Density-matrix bounds for PCl₂⁺ as the P–Cl1 bond stretches, (4e, 4o)

The model geometry is C2v, with these bond lengths in Å: each P–Cl 1.96. Angle: Cl1–P–Cl2 106°. From there P–Cl1 is set to r = 1.7, 1.96, 2.4, 2.8 and 3.3 Å, the pieces moving rigidly. At each point H is the Coulomb Hamiltonian of 4 electrons in the 4 natural orbitals of a ¹A′ CASSCF/def2-SVP solution, with 22 inner orbitals (18 a′, 4 a″) kept full. This finite model is defined by its integrals in double precision, and its lower bounds say nothing about the continuum.

Orbitals at 1.96 Å (Cs labels; main atomic weights; outer means beyond the valence shells):
1 (a″): π(P–Cl1); Cl1 3p 86%, P 3p 13%
2 (a′): σ(P–Cl1); Cl1 3p 66%, P 3p 20%
3 (a′): σ*(P–Cl1); P 3p 32%, Cl1 3p 27%, non-valence 29%
4 (a″): partly outer

E(r) is H's lowest singlet eigenvalue, in millihartree (mEh) from −1259.036 hartree. The correlation energy will mean its depth below the restricted Hartree–Fock solution of H that is reached from Φ, the closed-shell determinant of these orbitals with most weight in that state. How do the lower bounds hold up along this path, and do MP2 or coupled cluster fall below them?

Energy bounds are rounded outwards (lower ones down, upper ones up), and MP2, CCSD and CCSD(T) energies towards E. The bounds' gaps, and the percentages that follow, come from the printed numbers.

⟨H⟩ is linear in the one- and two-electron density matrices (the moments), so its minimum under conditions that every state obeys is a lower bound, here certified in interval arithmetic. The minimizing moments are called the optimum. With annihilators a, occupations n = a†a and their total N, ⟨B†B⟩ ≥ 0 for any linear combination B of monomials aa (D), a†a† (Q) or a†a (G). For aaa (T1) or a†aa (T2), the three-electron terms cancel in ⟨B†B + BB†⟩ ≥ 0. The moments are spin-invariant, and obey the sum rules ⟨X(N − 4)⟩ = ⟨XS_z⟩ = 0 for X = 1 or a†a.

Full CI gives the trial state Ψ (¹A′), which is numerically exact, so the gaps below are the lower bounds' own slack.
r | natural occupations | weight of Φ | correlation energy | E ≤
1.7 Å | 1.98 1.98 0.02 0.02 | 0.98 | 32.7 | 11.553
1.96 Å | 1.98 1.97 0.03 0.03 | 0.97 | 36.1 | −35.860
2.4 Å | 1.93 1.91 0.09 0.07 | 0.92 | 51.6 | 4.482
2.8 Å | 1.80 1.80 0.20 0.20 | 0.80 | 70.1 | 45.68
3.3 Å | 1.91 1.30 0.70 0.09 | 0.56 | 104 | 71.21

Lower bounds, with each gap as a share of the correlation energy:
r | DQ | DQG | DQG+T1 | DQG+T1+T2
1.7 Å | −62.4 (226%) | 11.047 (1.5%) | 11.435 (0.36%) | 11.542 (0.034%)
1.96 Å | −119.8 (233%) | −36.710 (2.4%) | −36.195 (0.93%) | −35.905 (0.12%)
2.4 Å | −151.2 (302%) | 2.19 (4.4%) | 2.542 (3.8%) | 3.824 (1.3%)
2.8 Å | −193 (340%) | 40.18 (7.8%) | 40.64 (7.2%) | 43.57 (3.0%)
3.3 Å | −238 (297%) | 63.97 (7.0%) | 64.11 (6.8%) | 68.07 (3.0%)
mean seconds | 0.01 | 0.02 | 0.02 | 0.05

Next is the DQG optimum, uncertified. An eigenvalue is the least value of a condition's mean square over B with coefficients of norm 1 (– if above −10⁻⁵).
r | DQG gap | largest difference from Ψ's occupations | T1 eigenvalue | T2 eigenvalue | gap closed by T1
1.7 Å | 0.506 | 0.0011 | −0.0028 | −0.0046 | 77%
1.96 Å | 0.850 | 0.0026 | −0.0039 | −0.0065 | 61%
2.4 Å | 2.292 | 0.011 | −0.0023 | −0.0040 | 15%
2.8 Å | 5.50 | 0.054 | −0.0064 | −0.016 | 8.4%
3.3 Å | 7.24 | 0.18 | −0.0075 | −0.031 | 1.9%

At 1.96 Å, Ψ has the leading weights |2200⟩ 0.975, |1111⟩ 0.011, |2020⟩ 0.0067 (digits are occupations of that point's natural orbitals, in order). The DQG optimum violates T1, for example on orbitals 1 [π(P–Cl1)], 2 [σ(P–Cl1)], 3 [σ*(P–Cl1)] and 4 [partly outer]. Take B₁ = a₄↑a₃↑a₁↓ and B₂ = a₃↓a₃↑a₂↑ (braces are anticommutators).
rounded mean of | Ψ | DQG
{B₁†, B₁} = n₁↓n₃↑n₄↑ + (1−n₁↓)(1−n₃↑)(1−n₄↑) = 1 − n₁↓ − n₃↑ − n₄↑ + n₁↓n₃↑ + n₁↓n₄↑ + n₃↑n₄↑ | 0.0054 | 0.0047
{B₂†, B₂} = n₂↑n₃↑n₃↓ + (1−n₂↑)(1−n₃↑)(1−n₃↓) | 0.0024 | 0.0003
{B₁†, B₂} = [n₃↑ + (1−n₃↑)]a†₁↓a†₄↑a₃↓a₂↑ = a†₁↓a†₄↑a₃↓a₂↑ | 0.0035 | 0.0049
In the last column the cross term's size exceeds the Cauchy–Schwarz limit √(0.0047×0.0003) = 0.0012. For B = B₁ − B₂, ⟨B†B + BB†⟩ = 0.0047 + 0.0003 − 2×0.0049 = −0.0048, against 0.0008 in Ψ. Alone, this 2×2 block gives E ≥ −36.423, closing 34% of the gap.

At 3.3 Å, where the DQG gap is largest in mEh, Ψ has the leading weights |2200⟩ 0.557, |2020⟩ 0.279, |2110⟩ 0.074. The DQG optimum violates T1, for example on orbitals 1 [Cl1 3p], 2 [π(P–Cl1)], 3 [π*(P–Cl)] and 4 [in-plane π*(P–Cl2)]. Take B₁ = a₄↑a₂↓a₂↑, B₂ = a₄↑a₃↓a₂↑ and B₃ = a₃↓a₂↑a₁↑.
rounded mean of | Ψ | DQG
{B₁†, B₁} = n₂↑n₂↓n₄↑ + (1−n₂↑)(1−n₂↓)(1−n₄↑) = 1 − n₂↑ − n₂↓ − n₄↑ + n₂↑n₂↓ + n₂↑n₄↑ + n₂↓n₄↑ | 0.3024 | 0.3080
{B₂†, B₂} = n₂↑n₃↓n₄↑ + (1−n₂↑)(1−n₃↓)(1−n₄↑) | 0.0648 | 0.0732
{B₃†, B₃} = n₁↑n₂↑n₃↓ + (1−n₁↑)(1−n₂↑)(1−n₃↓) | 0.0535 | 0.0333
{B₁†, B₂} = [n₂↑n₄↑ − (1−n₂↑)(1−n₄↑)]a†₂↓a₃↓ = −(1 − n₂↑ − n₄↑)a†₂↓a₃↓ | −0.0960 | −0.0218
{B₁†, B₃} = −[n₂↑ + (1−n₂↑)]a†₂↓a†₄↑a₃↓a₁↑ = −a†₂↓a†₄↑a₃↓a₁↑ | 0.0764 | 0.0981
{B₂†, B₃} = [n₂↑n₃↓ − (1−n₂↑)(1−n₃↓)]a†₄↑a₁↑ = −(1 − n₂↑ − n₃↓)a†₄↑a₁↑ | 0.0048 | 0.0118
For B = B₁ + B₂ − 3B₃, the last column gives ⟨B†B + BB†⟩ = 0.3080 + 0.0732 + 9×0.0333 − 2×0.0218 − 6×0.0981 − 6×0.0118 = −0.0221, against 0.1695 in Ψ. Alone, this 3×3 block gives E ≥ 63.99, closing 0.3% of the gap.

That optimum also violates T2, for example on orbitals 1 [Cl1 3p], 2 [π(P–Cl1)], 3 [π*(P–Cl)] and 4 [in-plane π*(P–Cl2)]. Take B₁ = a†₄↓a₃↓a₃↑, B₂ = a†₄↓a₃↓a₂↑ and B₃ = a†₁↓a₃↓a₂↑.
rounded mean of | Ψ | DQG
{B₁†, B₁} = n₃↑n₃↓(1−n₄↓) + (1−n₃↑)(1−n₃↓)n₄↓ = n₄↓ + n₃↑n₃↓ − n₃↑n₄↓ − n₃↓n₄↓ | 0.3025 | 0.3085
{B₂†, B₂} = n₂↑n₃↓(1−n₄↓) + (1−n₂↑)(1−n₃↓)n₄↓ | 0.0649 | 0.0733
{B₃†, B₃} = (1−n₁↓)n₂↑n₃↓ + n₁↓(1−n₂↑)(1−n₃↓) | 0.0536 | 0.0333
{B₁†, B₂} = [n₃↓(1−n₄↓) − (1−n₃↓)n₄↓]a†₃↑a₂↑ = (n₃↓ − n₄↓)a†₃↑a₂↑ | 0.0960 | 0.0219
{B₁†, B₃} = [n₃↓ + (1−n₃↓)]a†₁↓a†₃↑a₄↓a₂↑ = a†₁↓a†₃↑a₄↓a₂↑ | −0.0764 | −0.0981
{B₂†, B₃} = −[n₂↑n₃↓ − (1−n₂↑)(1−n₃↓)]a†₁↓a₄↓ = (1 − n₂↑ − n₃↓)a†₁↓a₄↓ | 0.0048 | 0.0122
For B = B₁ − B₂ + 3B₃, the last column gives ⟨B†B + BB†⟩ = 0.3085 + 0.0733 + 9×0.0333 − 2×0.0219 − 6×0.0981 − 6×0.0122 = −0.0241, against 0.1706 in Ψ. Alone, this 3×3 block gives E ≥ 63.99, closing 0.3% of the gap.

MP2, CCSD (iterated from the CISD amplitudes) and CCSD(T) are floating-point values for the same H, on the restricted Hartree–Fock solution that Φ relaxes to.
r | HOMO–LUMO gap (hartree) | MP2 | CCSD | CCSD(T)
1.7 Å | 0.94 | 18.0 | 11.599 | 11.599
1.96 Å | 0.76 | −29.1 | −35.64 | −35.766
2.4 Å | 0.42 | 21.9 | 8.7 | 5.52
2.8 Å | 0.32 | 83.6 | 55.3 | 52.7
3.3 Å | 0.25 | 130.6 | 85.2 | 85.2
All the values shown lie above the upper bounds, and so above E.

One point's lower bound and another's upper bound enclose E(3.3 Å) − E(1.96 Å), which the trial energies put at 107.07.
conditions | at least | at most | width over that
DQG | 63.97 − (−35.860) = 99.83 | 71.21 − (−36.710) = 107.92 | 7.6%
DQG+T1 | 64.11 − (−35.860) = 99.97 | 71.21 − (−36.195) = 107.405 | 6.9%
DQG+T1+T2 | 68.07 − (−35.860) = 103.93 | 71.21 − (−35.905) = 107.115 | 3.0%
DQG proves that 1.96 Å is the lowest of these points in this orbital space, whereas DQ cannot rule out 1.7 Å, 2.4 Å, 2.8 Å or 3.3 Å.